Enclosing the natural occupation numbers of alane

Alane, AlH₃, is trigonal planar, in the yz plane with one bond along z. It has Al–H = 1.59 Å. Ĥ is the Coulomb Hamiltonian of 6 electrons (10 more are frozen) in 7 orbitals: 3a₁′² 2e′⁴ of Hartree–Fock (RHF) in cc-pVDZ, and the 4 virtual combinations closest to the STO-3G space. Its rounded integrals define a finite-basis problem, not the continuum one. Energies are in mEh, with totals counted from E(RHF) = −243.632 Eh. The Fock levels are 3a₁′ −569 (52% on H), 2e′ −430 (70% on H), 2a₂″ 186 (100% on Al), 4a₁′ 353 (52% on Al) and 3e′ 524 (70% on Al). Percentages are uncertified weights of orbitals on sets of like atoms and, below, of vectors in excitations i → a of the RHF determinant (only the largest are listed).

ψ is the lowest of 152 ¹A₁ states (in C₂v), and n₁ ≥ … ≥ n₇ are the eigenvalues of its spin-summed one-electron density matrix. Given sharp floors L under its energy and β under the next level, bound them from the energies E and occupations of trial states φ: configuration interaction truncated by excitation rank. Bounds are rounded outwards. Widths are taken from the printed bounds; other table entries, intermediate steps and diagnostics use unrounded values.

As an exception, sums of occupations come from their rounded bounds. The margin (±) from Weyl's inequality is rounded up.

The second ¹A₁ level (82% 2e′ → 4a₁′), rounded down, is β = 487. A verified Cholesky factorization of Ĥ − β plus a rank-one term proves that only ψ lies below it (this step needs the whole matrix, and is not timed below). A converged Temple bound gives L ≈ −35.7914. By Eckart, the angle between φ and ψ has sin²θ ≤ (E − L)/(β − L). Half of any orbital's occupation is a probability, sin²α, and no measurement separates two states by more than their angle, so α moves by at most θ. By min–max this holds for each n_k.

CISD lies 0.88148 above L, so θ ≤ arcsin √(0.88148/522.791) ≈ 0.04108. Its n₄ = 0.0283 has α = 0.1192, so ψ's lies between 2 sin²(0.1192 − θ) and 2 sin²(0.1192 + θ), in [0.012, 0.051]. Its n₃ = 1.9794 has α = 1.4692, so ψ's lies between 2 sin²(1.4692 − θ) and 2 sin²(1.4692 + θ), in [1.959, 1.993]. Weyl's inequality with the trace distance gives only n₄ = 0.0283 ± 0.0822, which does not even prove it positive. The last column divides by the uncertified true n₄ = 0.0302.
φ | dimension | ms to find φ | E − L | θ ≤ | true θ (uncertified) | n₃ of φ | of ψ | n₄ of φ | of ψ | width/n₄
RHF | 1 | <0.1 | 35.8 | 0.265 | 0.18 | 2 | [1.863, 2] | 0 | [0, 0.137] | 4.5
CISD | 35 | 0.2 | 0.881 | 0.0411 | 0.022 | 1.9794 | [1.959, 1.993] | 0.0283 | [0.012, 0.051] | 1.3
CISDT | 80 | 0.2 | 0.602 | 0.0340 | 0.016 | 1.9789 | [1.962, 1.991] | 0.0289 | [0.014, 0.048] | 1.1
CISDTQ | 130 | 0.4 | 0.00517 | 0.00315 | 0.0013 | 1.9778 | [1.9765, 1.9792] | 0.0302 | [0.0286, 0.0318] | 0.11
CISDTQ5 | 147 | 0.6 | 0.00246 | 0.00218 | 0.00084 | 1.9778 | [1.9769, 1.9788] | 0.0302 | [0.0291, 0.0313] | 0.073

With CISDTQ5's θ ≤ 0.00218:
occupation | φ's natural orbital | in φ | α | in ψ
n₁ | 100% 3a₁′ | 1.9817 | 1.4751 | [1.9809, 1.9826]
n₂, n₃ | 100% 2e′ | 1.9778 | 1.4653 | [1.9769, 1.9788]
n₄ | 100% 4a₁′ | 0.0302 | 0.1232 | [0.0291, 0.0313]
n₅, n₆ | 100% 3e′ | 0.0143 | 0.0845 | [0.0135, 0.0150]
n₇ | 100% 2a₂″ | 0.0039 | 0.0441 | [0.00351, 0.00429]

The weak occupations, from n₄ on, add up to [0.0596, 0.0656], while 6 less the others gives [0.0598, 0.0653]. Between 0.02 and 1.98, a common rule for choosing active orbitals, lie n₂ to n₄, and provably no others. Lowering L by 0.1 would widen n₄ to [0.023, 0.038], by 1 to [0.012, 0.056] and by 10 to [0, 0.133].

Varying Al–H, with new orbitals, CISDTQ5 gives:
Al–H | E − L | β − L | θ ≤ | n₃ of φ | of ψ | n₄ of φ | of ψ
1.40 Å | 0.00109 | 629 | 0.00132 | 1.9849 (2e′) | [1.98446, 1.98538] | 0.0194 (4a₁′) | [0.0188, 0.0199]
1.59 Å | 0.00246 | 523 | 0.00218 | 1.9778 (2e′) | [1.9769, 1.9788] | 0.0302 (4a₁′) | [0.0291, 0.0313]
1.90 Å | 0.00989 | 371 | 0.00517 | 1.9561 (2e′) | [1.9530, 1.9592] | 0.0635 (4a₁′) | [0.0599, 0.0672]
2.10 Å | 0.0229 | 289 | 0.00890 | 1.9317 (2e′) | [1.925, 1.938] | 0.1014 (4a₁′) | [0.093, 0.110]
2.50 Å | 0.0869 | 165 | 0.0230 | 1.8467 (2e′) | [1.821, 1.871] | 0.2350 (4a₁′) | [0.206, 0.266]

So n₄ rises at each step from 1.40 Å to 2.50 Å.